Bottom of the lowest band, from local energies, in a hexagonal lattice with space group P3̄c1

A particle in the infinite continuum has H = −∇² + V, where

V = C₁ + 0.6 C₂
C₁ = cos x + cos y + cos(x − y)
C₂ = cos(3x − 2y − z) − cos(3x − y + z) − cos(2x − 3y − z) + cos(2x + y + z) + cos(x − 3y + z) − cos(x + 2y − z)

The coordinates are the phases bᵢ·r of the cell's reciprocal basis, so ∇² = ∂x² + ∂x∂y + ∂y² + 1.5∂z², with energies in units of ħ²b₁²/2m. Reciprocal vectors G = (h, j, l) have integer entries, and |G|² = h² + hj + j² + 1.5l². Bound the least energy E₀, which is measured from V's mean.

Bounds are rounded outwards (lower ones down, upper ones up). Percentages come from the printed numbers.

Term by term V ≥ −(1×3 + 0.6×6) = −6.6, and subdividing the cell proves V ≥ v = −3.39. To improve on E₀ ≥ −3.39, write H = (∇ + ∇S)†·(∇ + ∇S) + ε, with S real and periodic. Here ε = V + ∇²S − |∇S|² is the local energy of exp(−S). The first term is nonnegative and annihilates exp(−S), so min ε ≤ E₀ ≤ max ε (Barta).

Build S from C₁ and C₂. Each symmetrized wave C below has −∇²C = tC, so its coefficient in ∇Cᵢ·∇Cⱼ is that in CᵢCⱼ times (tᵢ + tⱼ − t)/2.

wave | t | size at most
C₁ | 1 | 3
C₂ | 8.5 | 6
C₃ = cos(2x − y) + cos(x − 2y) + cos(x + y) | 3 | 3
C₄ = cos 2x + cos 2y + cos(2x − 2y) | 4 | 3
C₅ = [sin(2x − y) − sin(x − 2y) − sin(x + y)] sin z | 4.5 | 3
C₆ = cos(x − 2z) + cos(y + 2z) + cos(x − y + 2z) | 7 | 3
C₇ = cos(3x − 2y + z) − cos(3x − y − z) − cos(2x − 3y + z) + cos(2x + y − z) + cos(x − 3y − z) − cos(x + 2y + z) | 8.5 | 6
C₈ = cos(4x − 2y) + cos(2x − 4y) + cos(2x + 2y) | 12 | 3
C₉ = cos(3x − 2y + 2z) + cos(3x − y − 2z) + cos(2x − 3y + 2z) + cos(2x + y − 2z) + cos(x − 3y − 2z) + cos(x + 2y + 2z) | 13 | 6
C₁₀ = [sin(4x − 2y) − sin(2x − 4y) − sin(2x + 2y)] sin z | 13.5 | 3
C₁₁ = cos(4x − 3y − z) − cos(4x − y + z) − cos(3x − 4y − z) + cos(3x + y + z) + cos(x − 4y + z) − cos(x + 3y − z) | 14.5 | 6
C₁₂ = cos(5x − 4y) + cos(5x − y) + cos(4x − 5y) + cos(4x + y) + cos(x − 5y) + cos(x + 4y) | 21 | 6
C₁₃ = cos(4x − 2z) + cos(4y + 2z) + cos(4x − 4y + 2z) | 22 | 3
C₁₄ = cos(6x − 3y) + cos(3x − 6y) + cos(3x + 3y) | 27 | 3
C₁₅ = cos(5x + 2z) + cos(5y − 2z) + cos(5x − 5y − 2z) | 31 | 3
C₁₆ = cos(6x − 4y − 2z) + cos(6x − 2y + 2z) + cos(4x − 6y − 2z) + cos(4x + 2y + 2z) + cos(2x − 6y + 2z) + cos(2x + 4y − 2z) | 34 | 6

C₁² = 3/2 + C₁ + C₃ + (1/2) C₄, so |∇C₁|² = 3/2 + (1/2) C₁ − (1/2) C₃ − (1/2) C₄
C₁C₂ = C₅ − (1/2) C₇ + C₁₀ + (1/2) C₁₁, so ∇C₁·∇C₂ = (5/2) C₅ − (1/4) C₇ − 2 C₁₀ − (5/4) C₁₁
C₂² = 3 − C₃ − C₆ − C₈ + C₉ + C₁₂ − C₁₃ − C₁₄ − C₁₅ + (1/2) C₁₆, so |∇C₂|² = 51/2 − 7 C₃ − 5 C₆ − (5/2) C₈ + 2 C₉ − 2 C₁₂ + (5/2) C₁₃ + 5 C₁₄ + 7 C₁₅ − (17/4) C₁₆

For S = s₁C₁ + s₂C₂, ε has mean −1.5 s₁² − 25.5 s₂², and its terms include C₁ times 1 − s₁ − 0.5 s₁² and C₂ times 0.6 − 8.5 s₂.

The coefficients 1 and 6/85 would make ∇²S cancel V. Tuned for a term-by-term estimate, S = 0.07 C₂ gives
ε = −0.12495 + C₁ + 0.005 C₂ + 0.0343 C₃ + 0.0245 C₆ + 0.01225 C₈ − 0.0098 C₉ + 0.0098 C₁₂ − 0.01225 C₁₃ − 0.0245 C₁₄ − 0.0343 C₁₅ + 0.020825 C₁₆.
The waves add up to at most 3.6989 in size, so E₀ ≥ −3.824, which is no better than v.

Tuned for the true minimum, S = 0.33 C₁ + 0.062 C₂ gives
ε = −0.261372 + 0.61555 C₁ + 0.073 C₂ + 0.081358 C₃ + 0.05445 C₄ − 0.1023 C₅ + 0.01922 C₆ + 0.01023 C₇ + 0.00961 C₈ − 0.007688 C₉ + 0.08184 C₁₀ + 0.05115 C₁₁ + 0.007688 C₁₂ − 0.00961 C₁₃ − 0.01922 C₁₄ − 0.026908 C₁₅ + 0.016337 C₁₆.
Subdivision proves −1.092 ≤ ε ≤ 2.02 everywhere.

Since min ε is concave in S, it can be maximized numerically, and then proved by subdivision. The listed waves join S in order of their terms' sizes in the last ε above. The shortfall is measured from the upper end of −0.7474 ≤ E₀ ≤ −0.7473, which Ritz's method and a Schur complement give in 454 fully symmetric functions (the ground state is positive, so it has that symmetry).

waves in S | rounded coefficients of C₁, C₂ | E₀ ≥ | relative shortfall | time
C₁ and C₂ | 0.33, 0.062 | −1.090 | 46% | 0.5 s
+ C₅, C₁₁ | 0.39, 0.064 | −1.032 | 38% | 1.4 s
+ C₃, C₄, C₁₀ | 0.55, 0.062 | −0.983 | 32% | 0.7 s
+ C₆, C₇, C₁₄, C₁₅, C₁₆ | 0.50, 0.067 | −0.843 | 13% | 0.9 s
+ C₈, C₉, C₁₂, C₁₃ | 0.53, 0.065 | −0.813 | 8.8% | 1.0 s
+ 16 more from the previous row's ε | 0.60, 0.065 | −0.777 | 4.0% | 1.6 s

Add one wave to C₁ and C₂ and optimize again, for six of the 14 others. C₃ with a rounded coefficient of 0.011 gives E₀ ≥ −1.081 (removing 2.6% of the shortfall), C₄ with −0.0072 gives −1.079 (3.2%), C₅ with −0.022 gives −1.049 (12%), C₁₀ with 0.0063 gives −1.060 (8.8%), C₁₁ with 0.0032 gives −1.067 (6.7%) and C₁₆ with 0.00028 gives −1.068 (6.4%).

Second-order perturbation theory gives −1²×(3/2)/1 − 0.6²×3/8.5 ≈ −1.627, which is provably too low, by about 118% of |E₀|.